Overlapping pair projectors on a graph of six sites and eight bonds

Each site has d states, and Pᵢⱼ projects two sites on the pair state (i,j) = Σₖ|kk⟩/√d. Enclose the lowest eigenvalue E₀ of
  (a) H = −P₁₂ − P₂₃ − P₂₄ − P₂₅ − P₃₅ − P₃₆ − P₄₅ − P₄₆, with d = 5
  (b) H = −P₁₂ − P₂₃ − P₂₄ − P₂₅ − P₃₅ − P₃₆ − P₄₅ − P₄₆, with d = 3
  (c) H = −2P₁₂ − 3P₂₃ − 3P₂₄ − 2P₂₅ − 3P₃₅ − 2P₃₆ − 2P₄₅ − 2P₄₆, with d = 3

Bounds, including intermediate ones, are rounded outwards (lower ones down, upper ones up). Percentages come from the rounded numbers as printed.

(a) Giving each term its own lowest eigenvalue, E₀ ≥ −8. Two projectors that share a site obey PP′P = P/d², so their ranges overlap by 1/d. Divide each bond's coupling into weights w for its two ends. Around one site, Σ wP is then at most the top eigenvalue of the Gram matrix with diagonal w and other entries √(ww′)/d. That matrix is diagonal plus rank one, so a number λ, no less than any w, is at least that eigenvalue if Σ w/(dλ − (d − 1)w) ≤ 1. Split −H into the left sides of
  P₁₂ + (1/2)P₂₃ + (1/2)P₂₄ + (1/2)P₂₅ ≤ 1.14, as 1/1.7 + 0.5/3.7 + 0.5/3.7 + 0.5/3.7 ≤ 0.9937
  (1/2)P₂₃ + (1/2)P₃₅ + (1/2)P₃₆ ≤ 0.7, as 0.5/1.5 + 0.5/1.5 + 0.5/1.5 = 1
  (1/2)P₂₄ + (1/2)P₄₅ + (1/2)P₄₆ ≤ 0.7, as 0.5/1.5 + 0.5/1.5 + 0.5/1.5 = 1
  (1/2)P₂₅ + (1/2)P₃₅ + (1/2)P₄₅ ≤ 0.7, as 0.5/1.5 + 0.5/1.5 + 0.5/1.5 = 1
  (1/2)P₃₆ + (1/2)P₄₆ ≤ 0.6, as 0.5/1 + 0.5/1 = 1
So E₀ ≥ −3.84.

For an upper bound, take a + b with a = (1,2)(3,5)(4,6), b = (1,2)(3,6)(4,5). Two such products, drawn together, form loops, and overlap by d^(loops − pairs). Pᵢⱼ multiplies that by 1 if i and j are an odd number of steps apart on a loop, by 1/d if an even number, and by 1/d² if on different loops. So
  ⟨a|H|a⟩ = −(3 + 5/25) = −16/5
  ⟨a|b⟩ = 1/5, ⟨a|H|b⟩ = −(1/5)(5 + 3/25) = −128/125
  ⟨b|H|b⟩ = −(3 + 5/25) = −16/5
and ⟨H⟩ = [−16/5 + 2·(−128/125) − 16/5]/[1 + 2·(1/5) + 1] = −3.52.

Hence −3.84 ≤ E₀ ≤ −3.52, a gap of 10% of the trial energy's depth below the spectrum's mean (at −8/25).

(b) Term by term, E₀ ≥ −8. Split −H into the left sides of
  P₁₂ + (1/2)P₂₃ + (1/2)P₂₄ + (1/2)P₂₅ ≤ 1.34, as 1/2.02 + 0.5/3.02 + 0.5/3.02 + 0.5/3.02 ≤ 0.9918
  (1/2)P₂₃ + (1/2)P₃₅ + (1/2)P₃₆ ≤ 5/6, as 0.5/1.5 + 0.5/1.5 + 0.5/1.5 = 1
  (1/2)P₂₄ + (1/2)P₄₅ + (1/2)P₄₆ ≤ 5/6, as 0.5/1.5 + 0.5/1.5 + 0.5/1.5 = 1
  (1/2)P₂₅ + (1/2)P₃₅ + (1/2)P₄₅ ≤ 5/6, as 0.5/1.5 + 0.5/1.5 + 0.5/1.5 = 1
  (1/2)P₃₆ + (1/2)P₄₆ ≤ 2/3, as 0.5/1 + 0.5/1 = 1
So E₀ ≥ −338/75 ≥ −4.5067.

For an upper bound, take 2a + 2b + c with a = (1,2)(3,5)(4,6), b = (1,2)(3,6)(4,5), c = (1,5)(2,3)(4,6). So
  ⟨a|H|a⟩ = −(3 + 5/9) = −32/9
  ⟨a|b⟩ = 1/3, ⟨a|H|b⟩ = −(1/3)(5 + 3/9) = −16/9
  ⟨a|c⟩ = 1/3, ⟨a|H|c⟩ = −(1/3)(4 + 1/3 + 3/9) = −14/9
  ⟨b|H|b⟩ = −(3 + 5/9) = −32/9
  ⟨b|c⟩ = 1/9, ⟨b|H|c⟩ = −(1/9)(7 + 1/3) = −22/27
  ⟨c|H|c⟩ = −(2 + 6/9) = −8/3
and ⟨H⟩ = [4·(−32/9) + 8·(−16/9) + 4·(−14/9) + 4·(−32/9) + 4·(−22/27) − 8/3]/[4 + 8·(1/3) + 4·(1/3) + 4 + 4·(1/9) + 1] = −1480/363 ≤ −4.0771.

Hence −4.5067 ≤ E₀ ≤ −4.0771, a gap of 13% of the trial energy's depth below the spectrum's mean (at −8/9). Numerically (uncertified) E₀ ≈ −4.2971, so the upper bound has 51% of the slack.

(c) Term by term, E₀ ≥ −19. Split −H into the left sides of
  2P₁₂ + (3/2)P₂₃ + (3/2)P₂₄ + (3/2)P₂₅ ≤ 3.29, as 2/5.87 + 1.5/6.87 + 1.5/6.87 + 1.5/6.87 ≤ 0.9958
  (3/2)P₂₃ + (5/2)P₃₅ + 2P₃₆ ≤ 3.43, as 1.5/7.29 + 2.5/5.29 + 2/6.29 ≤ 0.9964
  (3/2)P₂₄ + (3/2)P₄₅ + 2P₄₆ ≤ 2.82, as 1.5/5.46 + 1.5/5.46 + 2/4.46 ≤ 0.9979
  (1/2)P₂₅ + (1/2)P₃₅ + (1/2)P₄₅ ≤ 5/6, as 0.5/1.5 + 0.5/1.5 + 0.5/1.5 = 1
So E₀ ≥ −778/75 ≥ −10.3734.

For an upper bound, take a + b + c with a = (1,2)(3,5)(4,6), b = (1,2)(3,6)(4,5), c = (1,6)(2,4)(3,5). So
  ⟨a|H|a⟩ = −(7 + 12/9) = −25/3
  ⟨a|b⟩ = 1/3, ⟨a|H|b⟩ = −(1/3)(11 + 8/9) = −107/27
  ⟨a|c⟩ = 1/3, ⟨a|H|c⟩ = −(1/3)(10 + 9/9) = −11/3
  ⟨b|H|b⟩ = −(6 + 13/9) = −67/9
  ⟨b|c⟩ = 1/9, ⟨b|H|c⟩ = −(1/9)(17 + 2/3) = −53/27
  ⟨c|H|c⟩ = −(6 + 13/9) = −67/9
and ⟨H⟩ = [−25/3 + 2·(−107/27) + 2·(−11/3) − 67/9 + 2·(−53/27) − 67/9]/[1 + 2·(1/3) + 2·(1/3) + 1 + 2·(1/9) + 1] = −1145/123 ≤ −9.3089.

Hence −10.3734 ≤ E₀ ≤ −9.3089, a gap of 15% of the trial energy's depth below the spectrum's mean (at −19/9). Numerically E₀ ≈ −10.0452, so the upper bound has 69% of the slack.